Glauber dynamics of the Ising antiferromagnet in a field on the tetragonal lattice

Every site of the tetragonal lattice (each site has 4 in-plane bonds and 2 interlayer bonds) has a spin + or −. A configuration's weight has a factor 3/4 per in-plane bond with equal spins, 9/10 per interlayer bond with equal spins and 2 per +. At rate 1 each site is redrawn given the rest. Bound the generator's least nonzero decay rate Δ, for all large periodic systems whose sides are multiples of 6 cells.

All bounds and ranges are rounded outwards (lower limits down, upper ones up). The percentage width comes from the printed bounds.

Dobrushin's bound. A one-site difference between two coupled copies heals at rate 1. It spreads to a neighbour no faster than its influence, the total variation by which it changes that neighbour's law. So Δ ≥ 1 − Σ influence. Throughout, outside neighbours are treated as independent, even if shared or adjacent, which only adds cases. A site's law, as one neighbour (the partner) changes, with one row for each value of its odds:
other neighbours | odds +:− without the partner | P(+) if the partner is +, − | influence (decimals rounded up)
in-plane bond (largest only):
in-plane +++, interlayer ++ | 2187:3200 | 6561/19361, 729/1529 | 0.1380
in-plane +++, interlayer +− | 27:32 | 81/209, 9/17 | 504/3553
in-plane +++, interlayer −− | 25:24 | 25/57, 25/43 | 350/2451
in-plane ++−, interlayer ++ | 243:200 | 729/1529, 81/131 | 0.1416
in-plane ++−, interlayer +− | 3:2 | 9/17, 2/3 | 7/51
in-plane ++−, interlayer −− | 50:27 | 25/43, 200/281 | 0.1304
in-plane +−−, interlayer ++ | 54:25 | 81/131, 72/97 | 0.1240
in-plane +−−, interlayer +− | 8:3 | 2/3, 32/41 | 14/123
interlayer bond (largest only):
in-plane ++++, interlayer + | 729:1280 | 6561/19361, 81/209 | 0.0487
in-plane ++++, interlayer − | 45:64 | 81/209, 25/57 | 32/627
in-plane +++−, interlayer + | 81:80 | 729/1529, 9/17 | 0.0527
in-plane +++−, interlayer − | 5:4 | 9/17, 25/43 | 38/731
in-plane ++−−, interlayer + | 9:5 | 81/131, 2/3 | 19/393
in-plane ++−−, interlayer − | 20:9 | 2/3, 200/281 | 38/843
in-plane +−−−, interlayer + | 16:5 | 72/97, 32/41 | 152/3977
in-plane +−−−, interlayer − | 320:81 | 32/41, 3200/3929 | 0.0340
With the largest influences rounded up, 1 − (4·0.1428 + 2·0.0527) gives Δ ≥ 0.3234.

Pairs. Minus the generator is a sum H of projectors hₓ = 1 − (conditional average over site x), which commute unless adjacent, so H² ≥ H + Σ{h,h′} over bonds. Also {h,h′} ≥ −c(h + h′), with c the two sites' maximal correlation given the rest. The largest distinct values:
bond | their odds without each other | joint weights | c²
in-plane | 25:24, 25:24 | [[625,800], [800,576]] | 280000²/(1425·1376·1425·1376) = 0.02039
interlayer | 81:80, 81:80 | [[6561,7200], [7200,6400]] | 0.00277
So the largest c on each bond equals the largest influence, and this gains nothing on Dobrushin.

The coefficient of h may depend on the other sites, which h leaves alone. An exact check shows {h,h′} + ah + a′h′ ≥ 0 with these a, listed by the site's odds without its partner, for partner +, −:
interlayer bond: 729:1280 → 0.05, 0.06; 5120:729 → 0.03, 0.04; 45:64 → 0.05, 0.06; 81:80 → 0.05, 0.06; 320:81 → 0.04, 0.05; 256:45 → 0.03, 0.04; 5:4 → 0.05, 0.07; 9:5 → 0.05, 0.06; 20:9 → 0.04, 0.06; 16:5 → 0.04, 0.05
in-plane bond: 2187:3200 → 0.14, 0.14; 12800:2187 → 0.07, 0.14; 27:32 → 0.14, 0.16; 243:200 → 0.14, 0.16; 50:27 → 0.12, 0.17; 54:25 → 0.12, 0.16; 800:243 → 0.09, 0.16; 96:25 → 0.09, 0.15; 128:27 → 0.08, 0.15; 25:24 → 0.13, 0.17; 3:2 → 0.13, 0.17; 8:3 → 0.1, 0.16
Over its bonds, a site's a add up, for example, to 0.06 + 0.05 + 4·0.14 = 0.67 amid in-plane ++++, interlayer +−; 2·0.05 + 0.14 + 3·0.14 = 0.66 amid in-plane +++−, interlayer ++; 0.06 + 0.05 + 0.16 + 3·0.13 = 0.66 amid in-plane +++−, interlayer +−; 2·0.05 + 2·0.16 + 2·0.12 = 0.66 amid in-plane ++−−, interlayer ++; 0.06 + 0.04 + 2·0.17 + 2·0.1 = 0.64 amid in-plane ++−−, interlayer +−; 2·0.07 + 3·0.12 + 0.17 = 0.67 amid in-plane +++−, interlayer −−; 0.04 + 0.05 + 0.08 + 3·0.16 = 0.65 amid in-plane +−−−, interlayer +−. The largest possible sum is 0.67, so Δ ≥ 0.33.

Clusters. A semidefinite program shares the products in H² among the bonds and the connected sets of k sites, so that each set's Σb{h,h′} + Σah is ≥ 0 for every boundary. Then Δ ≥ 1 − Σa, summed over the sets that contain a site.
k | shapes | boundary cases | Δ ≥ (each a constant) | Δ ≥ (each a depends on the neighbours) | unknowns in the latter | seconds
2 | 2 | 133 | 0.3235 | 0.379 | 44 | 0.08
3 | 3 | 2070 | 0.330 | 0.384 | 213 | 6
Without the positive products of non-neighbours, k = 3 gives 0.383.

Upper bound. Δ ≤ ⟨H²⟩/⟨H⟩ for any test function. Take Σεₓuₓ, with u = 1, −1 on +, − and ε alternating in sign. With dₓ = hₓuₓ, the ratio is 1 + 2Σ_bonds Re(ε*ε′)⟨dd′⟩/Σ_sites |ε|²⟨d²⟩. Each average lies between its extremes over all boundary conditions of a surrounding patch:
patch | ⟨d²⟩ | ⟨dd′⟩ in-plane | ⟨dd′⟩ interlayer | Δ ≤
12 sites (0.04 s) | 0.771 to 0.946 | 0.095 to 0.13 | 0.0321 to 0.0477 | 0.531
14 sites (0.06 s) | 0.782 to 0.942 | 0.096 to 0.129 | 0.0328 to 0.0473 | 0.523
20 sites (2 s) | 0.804 to 0.933 | 0.098 to 0.127 | 0.0345 to 0.0465 | 0.506
Per cell, the last is 1 + (−4·0.098 − 2·0.0345)/(0.933). So 0.384 ≤ Δ ≤ 0.506, a width of 24% of the upper bound.